Bounds without integrals for a well between two plateaus

(a) A particle on the line has H = −d²/dx² + V with V = −tanh⁴x + 12 tanh²x − 9 tanh x (ħ²/2m = 1). E₀ is its lowest energy. Enclose E₀ between the extremes of local energies.
(b) As in (a), with V = −tanh⁴x + 20 tanh²x − 9 tanh x.

Bounds are rounded outwards (lower ones down, upper ones up). Gaps and percentages come from the rounded numbers as printed.

(a) Put t = tanh x ∈ (−1, 1), so that t′ = 1 − t² and V = −t⁴ + 12t² − 9t, which tends to 20 on the left and 2 on the right.

The positive function φ = exp(−∫W dx) has the local energy U = Hφ/φ = V + W′ − W². Barta's inequality gives E₀ ≥ inf U. If φ has finite energy, its energy is an average of U, so E₀ ≤ sup U too.

With W = bt + a, U = −t⁴ + (−b² − b + 12)t² − (2ab + 9)t + b − a², and inf U is largest near a = −1.47 and b = 2.72. For W = 8t/3 − 17/12,
  W′ = 8/3 − 8t²/3 and W² = 64t²/9 − 68t/9 + 289/144
  U = −t⁴ + 20t²/9 − 13t/9 + 95/144
  U − 59/144 = −t⁴ + 20t²/9 − 13t/9 + 1/4 = (t − 3/8)²[(1 − t)(t + 7/4) + 35/1728] + (13/432)(t − 3/16)² ≥ 0
so E₀ ≥ 59/144 > 0.409.

The same form can make sup U small instead. For W = 29t/10 − 31/20,
  W′ = 29/10 − 29t²/10 and W² = 841t²/100 − 899t/100 + 961/400
  U = −t⁴ + 69t²/100 − t/100 + 199/400
  5/8 − U = t⁴ − 69t²/100 + t/100 + 51/400 = (t² − 7/20)² + (1/100)(t + 1/2)² + 1/400 ≥ 0
so E₀ ≤ 5/8 = 0.625. Here W runs from −89/20 to 27/20, so φ decays at both ends.

So 0.409 ≤ E₀ ≤ 0.625, a gap of 15% of the binding energy (1.48 below the continuum at 2). Numerically (uncertified) E₀ ≈ 0.5227. On the same scale the lower bound misses it by 7.7%, and the upper by 6.9%.

(b) Put t = tanh x ∈ (−1, 1), so that t′ = 1 − t² and V = −t⁴ + 20t² − 9t, which tends to 28 on the left and 10 on the right.

With W = bt + a, U = −t⁴ + (−b² − b + 20)t² − (2ab + 9)t + b − a², and inf U is largest near a = −1.12 and b = 3.85. For W = 77t/20 − 9/8,
  W′ = 77/20 − 77t²/20 and W² = 5929t²/400 − 693t/80 + 81/64
  U = −t⁴ + 531t²/400 − 27t/80 + 827/320
  U − 51/20 = −t⁴ + 531t²/400 − 27t/80 + 11/320 = (t − 1/8)²[(1 − t)(t + 5/4) + 49/1600] + (1471/102400 − 43t/3200) ≥ 0
so E₀ ≥ 51/20 = 2.55.

The same form can make sup U small instead. For W = 119t/30 − 17/15,
  W′ = 119/30 − 119t²/30 and W² = 14161t²/900 − 2023t/225 + 289/225
  U = −t⁴ + 269t²/900 − 2t/225 + 1207/450
  1693/625 − U = t⁴ − 269t²/900 + 2t/225 + 299/11250 = (t + 2/5)²[(t − 2/5)² + 1/900] + (1/50)(t + 1/5)² ≥ 0
so E₀ ≤ 1693/625 < 2.709. Here W runs from −51/10 to 17/6, so φ decays at both ends.

So 2.550 ≤ E₀ ≤ 2.709, a gap of 4.3% of the zero-point energy (3.68). Numerically (uncertified) E₀ ≈ 2.6627. On the same scale the lower bound misses it by 3.1%, and the upper by 1.3%.